Bounds on ground-state correlations in the spinless t–V model on the star lattice at n = 2/3

Spinless fermions move on an infinite two-dimensional lattice with sites A, B, C, D, E and F in each cell. Each cell's bonds, with the far end's cell offset in brackets, are of two types:
  α (in triangles): A–B, A–C, B–C, D–E, D–F, E–F
  β (between triangles): A–D, E–B(1,0), F–C(0,1)
Each site has three bonds.

  H = Σ_bonds [−t T_ij + V n_i n_j],

with T_ij = c†_i c_j + h.c. and n_i = c†_i c_i. Here t = 1 and V = 6. There are n = 2/3 fermions per site, or 4 per cell, and e is the ground-state energy per site. What can be proved about ⟨n(A00) n(B00)⟩ and ⟨T(A00,B00)⟩ and about other local means, in any ground state averaged over the translations and point symmetries of H? Sites are named by position, so B10 is site B of cell (1,0).

Bounds and proved ranges are rounded outwards (lower ends down, upper ends up), and a tiny safety margin can shift even round values. Percentages and ratios come from the printed numbers.

The state's expectation values (moments) have the given density, and obey four more kinds of constraint. Minimizing and maximizing a mean over all symmetric moments that do so is a semidefinite program, whose dual certifies the range.

Positivity: ⟨O†O⟩ ≥ 0 for every O on one bond, and for all linear combinations of the following. Operators are taken from windows: those of radius 0 to 6, counted in bonds, around the site A00 hold 1, 4, 8, 14, 22, 34 and 48 sites. The largest supplies c_i. That of radius 4 supplies n_i; c†_i c_j; c_i c_j; ñ_i c_j. Here a pair i, j is a bond; ñ_i = n_i − ½. Adjoints are included. Positivity is also imposed for all O on the sites A00 B00 C00 D00 E00 F00. These involve 686 moments and give e ≥ 2.595.

Energy: a ground state lies below every trial state. Uncorrelated sites, filled at random, have energy 4. A Hartree–Fock state (densities that differ by up to 0.86 on equivalent sites) gives e ≤ 2.709. Separate strips holding 17/18 of the bonds, in matrix-product states of bond dimension 20, give e ≤ 2.704. So the moments' energy is held below 2.704.

Stationarity: ⟨[H, O]⟩ = 0 for every number-conserving O. A search among O of low degree gave 20 independent equations with no new moments, raising the bound to 2.596.

Stability: the state is a ground state of H − μN for some chemical potential μ, so ⟨O†[H − μN, O]⟩ ≥ 0. This is imposed for linear combinations of one-site operators from the window of radius 4. Since μ is unknown, they have to conserve N. For Hermitian O it is the sum rule ⟨[O, [H, O]]⟩ ≥ 0:
  O = n(A00) gives 2⟨T(A00,B00)⟩ + ⟨T(A00,D00)⟩ ≥ 0.

The table has the proved ranges as constraints are added, and then as some are weakened again.
constraints | ⟨n(A00) n(B00)⟩ | ⟨T(A00,B00)⟩ | seconds
single bonds and energy | 0.3333 to 0.4214 | −0.038 to 0.667 | <0.1
positivity and energy | 0.3333 to 0.3795 | 0.204 to 0.334 | 5
+ stationarity | 0.3336 to 0.3770 | 0.206 to 0.334 | 6
+ stability | 0.3336 to 0.3770 | 0.206 to 0.334 | 5
all four, with the mean-field ceiling 2.709 | 0.3336 to 0.3782 | 0.200 to 0.334 | 5
no energy ceiling | 0.3333 to 0.6667 | −0.001 to 0.334 | 4
no energy ceiling and no stability | 0.3333 to 0.6667 | −0.620 to 0.334 | 4
For ⟨n(A00) n(B00)⟩, stationarity narrows the range by 6.1%. With no ceiling it is 7.7 times as wide. For ⟨T(A00,B00)⟩, stationarity narrows the range by 1.5%. With no ceiling it is 2.6 times as wide, and there stability cuts 65% of the range.

With all constraints, the proved ranges are these, beside uncertified values.
mean | bonds apart | proved range | best trial state | mean field
⟨T(A00,B00)⟩ | 1 | 0.206 to 0.334 | 0.269 | 0.282
⟨T(A00,D00)⟩ | 1 | −0.001 to 0.513 | 0.197 | 0.198
⟨T(A00,E00)⟩ | 2 | −0.200 to 0.059 | −0.038 | −0.045
⟨n(A00) n(B00)⟩ | 1 | 0.3336 to 0.3770 | 0.3411 | 0.3413
⟨n(A00) n(D00)⟩ | 1 | 0.333 to 0.370 | 0.341 | 0.347
⟨n(A00) n(E00)⟩ | 2 | 0.443 to 0.506 | 0.490 | 0.487

The ranges exclude none of the mean-field values. The energy itself is known to 8.3% of the 1.296 gained over the uncorrelated sites: 2.596 ≤ e ≤ 2.704.